Three proposed lower bounds for masses 5, 1 and ∞ and charges −1, −3/4 and 8

In the 3D continuum (ħ = 1), three particles with masses 5, 1 and ∞ and charges −1, −3/4 and 8 have
H = p₁²/10 + p₂²/2 + 3/(4r₁₂) − 8/r₁₃ − 6/r₂₃.
E is the bottom of the spectrum, with particle 3 fixed.
Test these claims.
(a) The exact ground state has ⟨1/r₁₂⟩ ≥ 1/(⟨r₁₃⟩ + ⟨r₂₃⟩), and 1s orbitals have ⟨r⟩ = 3/80 and 1/4, so E ≥ −178 + (3/4)/(3/80 + 1/4).
(b) The state exp(−40r₁₃ − 6r₂₃) minimizes the rest of H, and any change to it costs energy, so adding its repulsion gives E ≥ −178 + (3/4)·5.809.
(c) In exp(−40r₁₃ − 6r₂₃), H has a mean of −173.643 and a variance of 16.96. Free particles have energy 0, so by Temple's inequality E ≥ −173.643 − 16.96/173.643.

Final and intermediate bounds are rounded outwards (lower ones down, upper ones up) unless marked otherwise, with their coefficients rounded in the safe direction, a claim's repulsion down and a claim's variance up. The gap comes from the printed bounds.

1. A trial state. Any state's mean energy bounds E from above. Put r₁₂ = x + y, r₁₃ = x + z, r₂₃ = y + z, with volume r₁₂r₁₃r₂₃ dx dy dz. For the weight exp(−αx − βy − γz), let Π = αβγ. In units of 1/Π³, the overlap (the integral of 1) is 2(α + β + γ)(αβ + αγ + βγ) − 4Π, and the integral of 1/r₁₂ is 2α²β² + (α + β + γ)Π. By parts, ψ = e^(−F) has ⟨p²⟩ = ⟨∇²F⟩/2. Take ψ = exp(−4r₁₃ − r₂₃/2).
ψ² has (α, β, γ) = (8, 1, 9), Π = 72 and overlap 2·18·89 − 4·72 = 2916. 1/r₁₂ gives 2·8² + 1296 = 1424, 1/r₁₃ gives 2·72² + 1296 = 11664 and 1/r₂₃ gives 2·9² + 1296 = 1458.
Then p₁² gives 4·11664 = 46656 and p₂² gives (1/2)·1458 = 729. The kinetic energy is 0.1·46656 + (1/2)·729 = 5030.1 and the net attraction is −(3/4)·1424 + 8·11664 + 6·1458 = 100992.
Multiplying the exponents by λ gives ⟨H⟩ ≤ 1.725λ² − 34.63374λ. At λ ≈ 10.04, E ≤ −34.63374²/(4·1.725) ≤ −173.839.

2. A bound that holds. Without 3/(4r₁₂) the ground state is exp(−40r₁₃ − 6r₂₃), at −160 − 18 = −178, and the next level is 27/2 higher. The bare ground state has ⟨r₁₂⟩ = 3/80 + 3/12 − (3·40² + 7·40·6 + 3·6²)/(2·46³) ≤ 0.2537, so by Cauchy–Schwarz 3/(4r₁₂) is at least (3/4)/0.2537 times its projector. That lifts this one state and leaves the next level where it is.
E ≥ −178 + min((3/4)/0.2537, 27/2) ≥ −175.044.

3. The claims.
(a) comes to −175.391 (rounded up). That's true, as E ≥ −175.044, but the argument fails. Those radii belong to the bare orbitals, and nothing here bounds the exact state's.
(b) comes to −173.644 (rounded down), and is false: the trial state lies at least 0.195 below it. A small change costs only at second order, and lowers the repulsion at first order. First-order perturbation theory is an upper bound.
(c) comes to −173.741 (rounded down), and is false: the trial state lies at least 0.098 below it. Temple needs the rest of the spectrum to lie above 0, but a continuum already starts at −160.

Result: −175.044 ≤ E ≤ −173.839. The gap is 0.69% of the trial state's total binding, 173.839.